Delsarte–Yudin bounds for 160 particles on the sphere S¹⁶ with the logarithmic repulsion −ln r

N = 160 classical particles lie on the unit sphere in ℝ¹⁷, and r is the chord between two. The energy E sums −ln r over all 12720 pairs, and E₀ is its minimum.

Bounds are rounded outwards (lower ones down, upper ones up). Gaps come from the printed bounds, and shares of the gap are rounded so that they add up.

With t = x·y = 1 − r²/2, a pair has f(t) = −½ ln(2 − 2t). The zonal polynomials of S¹⁶ are P₁ = t, P₂ = (17t² − 1)/16, P₃ = (19t³ − 3t)/16, P₄ = (133t⁴ − 38t² + 1)/96, … By the addition theorem, each structure factor S_k = 1 + (1/80) Σ_pairs P_k(t) is a sum of squares. For h = Σ c_k P_k,
E = 12800 c₀ − 80 h(1) + Σ_pairs (f − h) + 80 Σ_(k≥1) c_k S_k,
so E₀ ≥ 12800 c₀ − 80 h(1) if h ≤ f and c₁, c₂, … ≥ 0.

Where should h touch f? The uniform moments are ⟨t^j⟩ = 0, 1/17, 0, 3/323, … If S₁ to S_m vanished, a particle's 159 partners would have Σ t^j = 160⟨t^j⟩ − 1 = −1, 143/17, −1, 157/323, … up to j = m. Rule m, the Gauss or Radau quadrature for these sums, puts w partners at each root t of a polynomial. As f's derivatives are nonnegative, its Hermite interpolant there is an h ≤ f. Each has c_k ≥ 0, and proves E₀ ≥ 80 Σ w f. The last column is the rule's own 1 + Σ w P_(m+1)(t), which no real configuration can make negative. All entries are calculated from the unrounded t and w.
m | polynomial | t (w) | f(t) | lower bound | S_(m+1)
1 | 159t + 1 | −0.006 (159) | −0.3497 | −4449 | −8.9
2 | (t + 1)(1343t − 63) | −1 (8.08), 0.047 (150.92) | −0.6931, −0.3226 | −4342.4 | −8.4
3 | 1207t² + 136t − 63 | −0.292 (62.59), 0.179 (96.41) | −0.4745, −0.2480 | −4288.69 | 0.091
At m = 4 the rule needs w = −0.095 at t = −1. Rule 3 has S₅ = 1.5, S₆ = 1.4, S₇ = 0.81, S₈ = 0.89, S₉ = 1.1, and nothing negative up to k = 16, so by duality those degrees add nothing.

For an explicit h of degree 3, round the nodes to −0.3, −0.3, 0.2, 0.2 (doubled where h is tangent). Calculated unrounded and shown to 6 decimals, f's divided differences are
order 0: −0.477756, −0.477756, −0.235002, −0.235002
order 1: 0.384615, 0.485508, 0.625
order 2: 0.201785, 0.278984
order 3: 0.154399
h = −0.477756 + 0.384615(t + 0.3) + 0.201785(t + 0.3)² + 0.154399(t + 0.3)²(t − 0.2)
= −0.34699 + 0.501054t + 0.263544t² + 0.154399t³
= −0.331487 + 0.525433 P₁ + 0.248042 P₂ + 0.13002 P₃.
Here f − h = (t + 0.3)²(t − 0.2)² f⁽⁴⁾(ξ)/24 ≥ 0, h(1) = 0.572008 and E₀ ≥ −4288.8.

The best of 63 numerical descents has, numerically, 160 inequivalent sites, with t from −0.521 to 0.356. Its verified energy gives −4288.69 ≤ E₀ ≤ −4286.65. Random positions average −4203.47, so the correlation energy (the amount that the upper bound saves) is 83.18. Relative to the correlation energy, the gap is 195% at degree 1, 67% at 2 and 2.5% at 3.

Of the remaining gap of 2.04, Σ (f − h) supplies 96.9% (all shares are uncertified, and from unrounded values). Here the trial's pairs are assigned to the relaxed optimum's nearest shell in t:
r | partners, relaxed | partners, trial | share of gap
1.281 | 96.4 | 97.31 | 57.7%
1.607 | 62.6 | 61.69 | 39.2%
The S_k supply 3.1%. Forbidding P_k at degree 3 adds the last column to the relative gap. A 0 means zero within the solvers' tolerance.
k | c_k | relaxed S_k | trial S_k | share of gap | loss
1 | 0.525 | 0 | 0 | 0% | 2800%
2 | 0.246 | 0 | 9.6×10⁻⁵ | 0.1% | 192%
3 | 0.127 | 0 | 0.0059 | 3.0% | 65%

No slack term can exceed the gap, so a ground state has every r ≥ 0.07 (by interval bounds on the last f − h; the trial's least is 1.135) and S₁ ≤ 2.04/(80c₁) ≤ 0.049, or |Σx| ≤ 2.8.